Spin conditions in density-matrix bounds: BeO⁻ at 2.3 Å, (7e, 7o)

The bond is stretched from 1.37 to 2.3 Å. H is the Coulomb Hamiltonian of 7 electrons in the 7 natural orbitals of a ²A₁ CASSCF/cc-pVTZ solution, with 3 inner orbitals (3 a₁) kept full. This finite model is defined by its integrals in double precision, and its lower bounds say nothing about the continuum.

Orbitals (C2v labels; main atomic weights; outer means beyond the valence shells):
1 (b₁), 2 (b₂): O 2pπ
3 (a₁): σ; Be 2s 78%, O 2p 20%
4 (a₁): mixed σ; O 2p 68%, Be 2p 17%
5 (a₁): σ*; Be 2p 77%, O 2p 11%
6 (b₁), 7 (b₂): partly outer O pπ

The determinant Φ with occupations |2221000⟩ and unpaired spins up lies at −89.3431 hartree. E is H's lowest doublet eigenvalue, in millihartree (mEh) from there, and −E will be called the correlation energy. How much does each way of imposing the spin tighten the lower bound, and can the bounds order the doublet and the quartet of this H?

Energy bounds are rounded outwards (lower ones down, upper ones up). The gaps and percentages that follow come from the printed numbers.

⟨H⟩ is linear in the one- and two-electron density matrices (the moments), so its minimum under conditions that every state obeys is a lower bound, here certified in interval arithmetic. The minimizing moments are called the optimum. With annihilators a, occupations n = a†a and their total N, ⟨B†B⟩ ≥ 0 for any linear combination B of monomials aa (D), a†a† (Q) or a†a (G). For aaa (T1) or a†aa (T2), the three-electron terms cancel in ⟨B†B + BB†⟩ ≥ 0. T2′ is ⟨B†B + CC†⟩ ≥ 0, where C is of type a†aa and B adds single annihilators to it.

Full CI (208 ²A₁ functions) gives a state Ψ with the leading weights |2221000⟩ 0.902, |2211100⟩ 0.038, |1121011⟩ 0.011, |2201200⟩ 0.0086, |0221020⟩ 0.0068, |2021002⟩ 0.0068 and occupations 1.958, 1.958, 1.929, 0.999, 0.075, 0.040, 0.040. Another doublet lies only about 13 mEh higher, so an optimum may resemble a mixture of states more than Ψ. Ψ proves E ≤ −121.302 and is numerically exact, so a lower bound's gap to that is its own slack. The lowest quartet (⁴B₂, led by |2121100⟩ 0.735, |2112100⟩ 0.212) is at most 97.454 and the lowest sextet (⁶A₁, led by |2111101⟩ 0.488, |1211110⟩ 0.488) is at most 506.6.

With only ⟨X(N − 7)⟩ = 0, for X = 1 or a†a, every spin is admitted. ⟨X(S_z − 1/2)⟩ = 0 admits every S ≥ 1/2. ⟨S²⟩ = 3/4 can also be put on spin-averaged moments. One can also fix ⟨S²⟩ together with any S_z of the doublet. In the top component, S_z = 1/2, which is Ψ's and has 4 ↑ and 3 ↓ electrons, ⟨S₋S₊⟩ = 3/4 − 1/2×3/2 = 0, so ⟨XS₊⟩ = 0 as well.

Lower bounds on E, with gaps over the correlation energy (– was not run):
imposed | moments | DQG | DQG+T1 | DQG+T1+T2′ | seconds | ⟨S²⟩ at DQG
no spin | 209 | −148.6 (23%) | −134.04 (11%) | −122.890 (1.3%) | 0.1/0.3/1.2 | 0.54
S², averaged | 209 | −147.6 (22%) | −132.90 (9.6%) | −122.839 (1.3%) | 0.1/0.2/1.2 | 0.75
S_z = 1/2 alone | 503 | −136.16 (12%) | −128.64 (6.0%) | – | 0.4/0.8 | 0.76
S², S_z = 1/2, S₊ | 503 | −135.80 (12%) | −128.50 (5.9%) | −122.037 (0.61%) | 0.4/0.9/5.2 | 0.75

The top component closes 45% of the averaged DQG gap.

With S_z = 1/2 alone, the DQG optimum breaks ⟨XS₊⟩ = 0 for X = a†₄↓a₄↑.
term of XS₊ | Ψ | that optimum
a†₁↑a†₄↓a₄↑a₁↓ | 0.000 | −0.002
a†₂↑a†₄↓a₄↑a₂↓ | 0.000 | −0.002
a†₃↑a†₄↓a₄↑a₃↓ | −0.014 | −0.007
n₄↓ − n₄↑n₄↓ | 0.028 | 0.029
a†₄↓a†₅↑a₅↓a₄↑ | −0.013 | −0.012
a†₄↓a†₆↑a₆↓a₄↑ | −0.001 | 0.000
a†₄↓a†₇↑a₇↓a₄↑ | −0.001 | 0.000
sum | −0.001 (0 before rounding) | 0.006

Even in the top component, the DQG optimum violates T1, for example on orbitals 3 [σ], 4 [mixed σ] and 5 [σ*]. Take B₁ = a₅↑a₄↓a₃↑ and B₂ = a₅↓a₄↑a₃↑ (braces are anticommutators).
rounded mean of | Ψ | DQG
{B₁†, B₁} = n₃↑n₄↓n₅↑ + (1−n₃↑)(1−n₄↓)(1−n₅↑) = 1 − n₃↑ − n₄↓ − n₅↑ + n₃↑n₄↓ + n₃↑n₅↑ + n₄↓n₅↑ | 0.029 | 0.021
{B₂†, B₂} = n₃↑n₄↑n₅↓ + (1−n₃↑)(1−n₄↑)(1−n₅↓) | 0.009 | 0.002
{B₁†, B₂} = [n₃↑ + (1−n₃↑)]a†₄↓a†₅↑a₅↓a₄↑ = a†₄↓a†₅↑a₅↓a₄↑ | −0.013 | −0.012
In the last column the cross term's size exceeds the Cauchy–Schwarz limit √(0.021×0.002) = 0.006. For B = B₁ + 2B₂, ⟨B†B + BB†⟩ = 0.021 + 4×0.002 − 4×0.012 = −0.019, against 0.013 in Ψ. Alone, this 2×2 block gives E ≥ −135.70, closing 0.7% of the gap.

There too, the DQG optimum violates T2, for example on orbitals 1, 2 [O 2pπ], 3 [σ] and 5 [σ*]. Take B₁ = a†₅↑a₂↓a₁↓ and B₂ = a†₃↑a₂↓a₁↓.
rounded mean of | Ψ | DQG
{B₁†, B₁} = n₁↓n₂↓(1−n₅↑) + (1−n₁↓)(1−n₂↓)n₅↑ = n₅↑ + n₁↓n₂↓ − n₁↓n₅↑ − n₂↓n₅↑ | 0.916 | 0.530
{B₂†, B₂} = n₁↓n₂↓(1−n₃↑) + (1−n₁↓)(1−n₂↓)n₃↑ | 0.019 | 0.005
{B₁†, B₂} = −[n₁↓n₂↓ − (1−n₁↓)(1−n₂↓)]a†₃↑a₅↑ = (1 − n₁↓ − n₂↓)a†₃↑a₅↑ | −0.083 | −0.066
In the last column the cross term's size exceeds the Cauchy–Schwarz limit √(0.530×0.005) = 0.051. For B = B₁ + 6B₂, ⟨B†B + BB†⟩ = 0.530 + 36×0.005 − 12×0.066 = −0.082, against 0.604 in Ψ. Alone, this 2×2 block gives E ≥ −135.76, closing 0.3% of the gap.

With averaged moments, the DQG optimum violates T1, for example on orbitals 4 [mixed σ] and 5 [σ*]. For B = a₅↑a₄↓a₄↑, {B†, B} = n₄↑n₄↓n₅↑ + (1−n₄↑)(1−n₄↓)(1−n₅↑) = 1 − n₄↑ − n₄↓ − n₅↑ + n₄↑n₄↓ + n₄↑n₅↑ + n₄↓n₅↑ has the mean 0.005 in the averaged Ψ, but −0.015 in that optimum.

The quartet is bounded with averaged moments and ⟨S²⟩ = 15/4. With the top component's bounds and the two trial energies, that encloses its height above the doublet.
conditions | quartet ≥ | at least | at most
DQG | 33.6 | 33.6 − (−121.302) = 154.902 | 97.454 − (−135.80) = 233.254
DQG+T1 | 66.7 | 66.7 − (−121.302) = 188.002 | 97.454 − (−128.50) = 225.954
DQG+T1+T2′ | 69.5 | 69.5 − (−121.302) = 190.802 | 97.454 − (−122.037) = 219.491
DQG proves that the doublet is the lower of the two in these orbitals, and the last rung pins the splitting to a width of 28.689, or 13% of the trial energies' difference.